Critical couplings of the finite-range well (1 − r³)²/r in two dimensions, from Birman–Schwinger traces

In the continuum in two dimensions, H = −∇² − g v(r) (ħ = 1, mass ½), with v(r) = (1 − r³)²/r for r < 1 and v = 0 beyond. Bound states with |m| = 1 appear at couplings g₁ < g₂ < …. Bound the first two from the sums Tₙ = Σⱼ gⱼ⁻ⁿ, then repeat for |m| = 2 and for |m| = 3.

Bounds are rounded outwards (lower ones down, upper ones up). Percentages come from the printed numbers.

At zero energy the radial function is r f, with f″ + 3f′/r = −g v f and f(0) = 1. It joins 1/r at r = 1 when the Jost function D(g) = f(1) + f′(1)/2 vanishes. In f = Σ(−g)ⁿfₙ, with f₀ = 1, the step from v fₙ to fₙ₊₁ turns r^p into r^(p+2)/((p + 2)(p + 4)). With D = Σ(−g)ⁿdₙ, so that dₙ₊₁ = ∫₀¹ r v fₙ dr/2:

v f₀ = 1/r − 2r² + r⁵
f₁ = r/3 − r⁴/12 + r⁷/63
d₁ = 1/2 − 1/4 + 1/14 = 9/28 ≈ 0.3214286
v f₁ = 1/3 − 3r³/4 + 65r⁶/126 − 29r⁹/252 + r¹²/63
f₂ = r²/24 − 3r⁵/140 + 13r⁸/2016 − 29r¹¹/36036 + r¹⁴/14112
d₂ = 1/12 − 3/40 + 65/2016 − 29/5544 + 1/1764 = 3097/86240 ≈ 0.03591141
v f₂ = r/24 − 11r⁴/105 + 131r⁷/1440 − 3617r¹⁰/102960 + 1367r¹³/168168 − 955r¹⁶/1009008 + r¹⁹/14112
f₃ = r³/360 − 11r⁶/5040 + 131r⁹/142560 − 3617r¹²/17297280 + 1367r¹⁵/42882840 − 191r¹⁸/72648576 + r²¹/6816096
d₃ ≈ 0.002050897
d₄ ≈ 0.00007124073, d₅ ≈ 1.665078×10⁻⁶, d₆ ≈ 2.798390×10⁻⁸

Decimals are shown rounded, and later steps use unrounded values. D is the determinant Π(1 − g/gⱼ) of a positive kernel, so T₁ = d₁, T₂ = d₁T₁ − 2d₂, and so on by Newton's identities:

T₂ = 81/784 − 3097/43120 = 97/3080 ≈ 0.03149351
T₃ = 873/86240 − 27873/2414720 + 5214817/847566720 = 3721/786240 ≈ 0.004732652
T₄ ≈ 0.0015212094 − 0.0011309762 + 0.0006592170 − 0.0002849629 ≈ 0.0007644873
T₅ ≈ 0.0001257884, T₆ ≈ 0.00002080803

Positivity means Tₙ^(−1/n) < g₁ < Tₙ₋₁/Tₙ. By Bonferroni's inequalities, the first zero of D cut off at order n is a lower bound for odd n and an upper one for even n. A validated node count gives 6.03079 < g₁ < 6.03080, and brackets give each printed bound's relative error, from the middle of that interval.

n | Tₙ^(−1/n) | Tₙ₋₁/Tₙ | zero at order n
1 | 3.11 (48%) | none | 3.11 (48%)
2 | 5.63 (6.6%) | 10.21 (69%) | none
3 | 5.956 (1.2%) | 6.66 (10%) | 5.29 (12%)
4 | 6.013 (0.30%) | 6.20 (2.8%) | 6.30 (4.5%)
5 | 6.0265 (0.071%) | 6.078 (0.78%) | 6.010 (0.34%)
6 | 6.0296 (0.020%) | 6.046 (0.25%) | 6.0325 (0.028%)

Four traces also define a 2×2 Ritz problem, (T₁ − gT₂)(T₃ − gT₄) = (T₂ − gT₃)², or g² − 57.60281g + 315.4016 = 0. Its roots G₁ ≈ 6.1272 and G₂ ≈ 51.476 give g₁ ≤ 6.128, 1.7 times closer than T₃/T₄, and g₂ ≤ 51.5. Taking G₂⁻⁴ ≈ 1.42×10⁻⁷ out of T₄ raises that trace's bound from 6.01391 to g₁ ≥ 6.01419, which removes 1.7% of its error. Taking G₁⁻² ≈ 0.026636 out of T₂ gives g₂ ≥ 14.3, which is 24% below the node count's g₂ ≈ 18.814.

For |m| = 2, the divisor is (p + 2)(p + 6) and D = f(1) + f′(1)/4:
v f₀ = 1/r − 2r² + r⁵
f₁ = r/5 − r⁴/16 + r⁷/77
d₁ = 1/4 − 1/8 + 1/28 = 9/56 ≈ 0.1607143
v f₁ = 1/5 − 37r³/80 + 1041r⁶/3080 − 109r⁹/1232 + r¹²/77
f₂ = r²/60 − 37r⁵/3600 + 347r⁸/98560 − 109r¹¹/203280 + r¹⁴/19404
d₂ = 1/40 − 37/1600 + 1041/98560 − 109/54208 + 1/4312 = 404433/37945600 ≈ 0.01065823
d₃ = 919507/2294949888, d₄ ≈ 9.818569×10⁻⁶
T₂ = 81/3136 − 404433/18972800 = 12231/2710400 ≈ 0.004512618
T₃ = 110079/151782400 − 3639897/2124953600 + 919507/764983296 = 1901/8870400 ≈ 0.0002143083
T₄ ≈ 0.000034442399 − 0.000048096529 + 0.000064392653 − 0.000039274276 ≈ 0.00001146425
Then g² − 150.7779g + 2424.960 = 0, so 17.18 ≤ g₁ ≤ 18.31 and, from T₃, 26.9 ≤ g₂ ≤ 132.5.

For |m| = 3, the divisor is (p + 2)(p + 8) and D = f(1) + f′(1)/6:
v f₀ = 1/r − 2r² + r⁵
f₁ = r/7 − r⁴/20 + r⁷/91
d₁ = 1/6 − 1/12 + 1/42 = 3/28 ≈ 0.1071429
v f₁ = 1/7 − 47r³/140 + 33r⁶/130 − 131r⁹/1820 + r¹²/91
f₂ = r²/112 − 47r⁵/7700 + 33r⁸/14560 − 131r¹¹/340340 + r¹⁴/25480
d₂ = 1/84 − 47/4200 + 11/2080 − 131/120120 + 1/7644 = 28269/5605600 ≈ 0.005042993
d₃ ≈ 0.0001409467, d₄ ≈ 2.661347×10⁻⁶
T₂ = 9/784 − 28269/2802800 = 279/200200 ≈ 0.001393606
T₃ = 837/5605600 − 84807/156956800 + 3384749/8004796800 = 9101/285885600 ≈ 0.00003183441
T₄ ≈ 3.4108299×10⁻⁶ − 7.0279469×10⁻⁶ + 0.0000151014318 − 0.0000106453898 ≈ 8.389250×10⁻⁷
Then g² − 292.3556g + 9432.742 = 0, so 33.04 ≤ g₁ ≤ 37.0 and, from T₃, 43.7 ≤ g₂ ≤ 256.

In these two cases node counts give g₁ ≈ 17.416 and 33.994, and g₂ ≈ 37.270 and 60.865, so g₂/g₁ goes from 3.12 to 2.14 and 1.79. Bargmann's 1/T₁ now falls short of g₁ by 64% and 73%, and T₂^(−1/2) by 15% and 21%. These intervals don't order the second |m| = 1 level and the first |m| = 3 level, which the node count puts at g ≈ 18.814 and 33.994.